Nine pairs in 14 levels of a rectangular box, with a repulsion that is offset near the Fermi level

A grain has 14 twofold levels at ε₁, …, ε₁₄ = 0, 1.2, 2.7, 3.7, 4, 5.7, 7.1, 7.3, 8.4, 9.2, 11.1, 11.2, 12.8, 13. With b_i† creating a pair in level i and n_i = b_i†b_i = 0 or 1, H = Σ 2ε_i n_i − Σ G_ij b_i†b_j, where G_ij = 0.3 if both i and j lie in 8…11, and −0.3 otherwise. Bound the lowest energy E of 18 electrons that are all paired (2,002 states).

Bounds are rounded outwards (lower ones down, upper ones up). Gaps come from the printed numbers.

The best single filling of nine levels gives E ≤ 80.2 + 1.5 = 81.7. Second-order perturbation theory lowers that by 0.3²/1.6 + 0.3²/3.6 + 0.3²/3.8 + 0.3²/5.4 + … (45 terms) ≈ 0.408, to 81.292, which the bounds below show to be over E. ⟨H⟩ is linear in the positive matrix P_ij = ⟨b_i†b_j⟩ of trace 9, and a single pair's energies are ≥ 0.20, 2.62, 5.61, 7.56, 8.34, …, so E ≥ 9·0.20 = 1.80. Yang's cap of 9·6/14 = 27/7 on P's eigenvalues gives E ≥ (27/7)·0.20 + (27/7)·2.62 + (9/7)·5.61 ≥ 18.09.

Projected BCS gives E ≤ 81.4104 and diagonalization gives E ≤ 81.2556, a gain of 0.4444 on the single filling, and gaps are shares of that. Minimizing ⟨H⟩ under more and more conditions that every state obeys (⪰ 0 marks a Gram matrix) gives lower bounds:
(1) P ⪰ 0, ⟨n_i⟩ ≤ 1 and Σ⟨n_i⟩ = 9 (105 moments, 40 ms): E ≥ 76.9276, gap 974%. This optimum has |P(8,9)| = 0.87, above √((1 − ⟨n₈⟩)(1 − ⟨n₉⟩)) = √((1 − 1.00)(1 − 0.75)), which (2) forbids.
(2) Holes, ⟨b_i b_j†⟩ ⪰ 0 (105 moments, 50 ms): E ≥ 81.2450, gap 2.4%.
(3) Positive density matrices for all 91 sets of two levels (196 moments, 0.2 s): E ≥ 81.2450, no gain to these digits.
(4) ⟨n_i n_j⟩ ⪰ 0 and Σ_j ⟨n_i n_j⟩ = 9⟨n_i⟩ (196 moments, 0.2 s): E ≥ 81.2450, no gain to these digits. This optimum violates (5), with the eigenvalue −0.0049 at k = 9.
(5) The 28 matrices ⟨m b_i†b_j + (1 − m) b_j b_i†⟩ ⪰ 0, with m = n_k or 1 − n_k and i, j ≠ k (196 moments, 0.4 s): E ≥ 81.2482, gap 1.7%.
(6) Both halves of (5) separately, with Σ_(k≠i,j) ⟨n_k b_i†b_j⟩ = 8 P_ij for i ≠ j (1,288 moments, 2 s): E ≥ 81.2514, gap 0.95%.
At (5), dropping (2) gives 81.2253, (3) gives 81.2450 and (4) gives 81.2482.

Some of the moments at some of these optima (uncertified), beside the trial states':
optimum | (1) | (2) | (4) | (6) | projected BCS | diagonalization
⟨n₁⟩ | 1.00 | 1.00 | 1.00 | 1.00 | 1.00 | 1.00
⟨n₆⟩ | 1.00 | 1.00 | 1.00 | 1.00 | 1.00 | 1.00
⟨n₇⟩ | 1.00 | 0.99 | 0.99 | 0.99 | 0.99 | 0.99
⟨n₈⟩ | 1.00 | 0.98 | 0.98 | 0.98 | 0.98 | 0.98
⟨n₉⟩ | 0.75 | 0.92 | 0.92 | 0.93 | 0.93 | 0.93
⟨n₁₀⟩ | 0.21 | 0.10 | 0.10 | 0.09 | 0.09 | 0.09
⟨n₁₁⟩ | 0.05 | 0.02 | 0.02 | 0.02 | 0.02 | 0.01
⟨n₁₂⟩ | 0.00 | 0.01 | 0.01 | 0.01 | 0.001 | 0.01
⟨n₁₃⟩ | 0.00 | 0.003 | 0.003 | 0.003 | 0.0005 | 0.003
⟨n₁₄⟩ | 0.00 | 0.003 | 0.003 | 0.003 | 0.0004 | 0.003
P(9,1) | −0.30 | −0.005 | −0.005 | −0.004 | −0.01 | −0.004
P(9,8) | 0.87 | 0.04 | 0.04 | 0.04 | 0.04 | 0.04
P(9,10) | 0.39 | 0.25 | 0.25 | 0.24 | 0.23 | 0.24
P(9,11) | 0.18 | 0.09 | 0.09 | 0.09 | 0.10 | 0.08
P(9,14) | 0.00 | −0.03 | −0.03 | −0.03 | −0.02 | −0.03
P's top eigenvalue | 2.92 | 1.12 | 1.12 | 1.12 | 1.12 | 1.11

So E is 81.2514 to 81.2556, with the lower bound from step (6), whose own certificate isn't printed. Other sectors are bounded by separate runs of step (6) and of the trial states. With levels 9 and 10 blocked by single electrons (energy 8.4 + 9.2) and eight pairs in the rest, the total is 82.6235 to 82.6239. Breaking that pair changes the energy by 1.3679 to 1.3725, against 0.8 without interaction. With levels 8 and 10 blocked by single electrons (energy 7.3 + 9.2) and eight pairs in the rest, the total is 83.7109 to 83.7114. Breaking that pair changes the energy by 2.4553 to 2.4600, against 1.9 without interaction.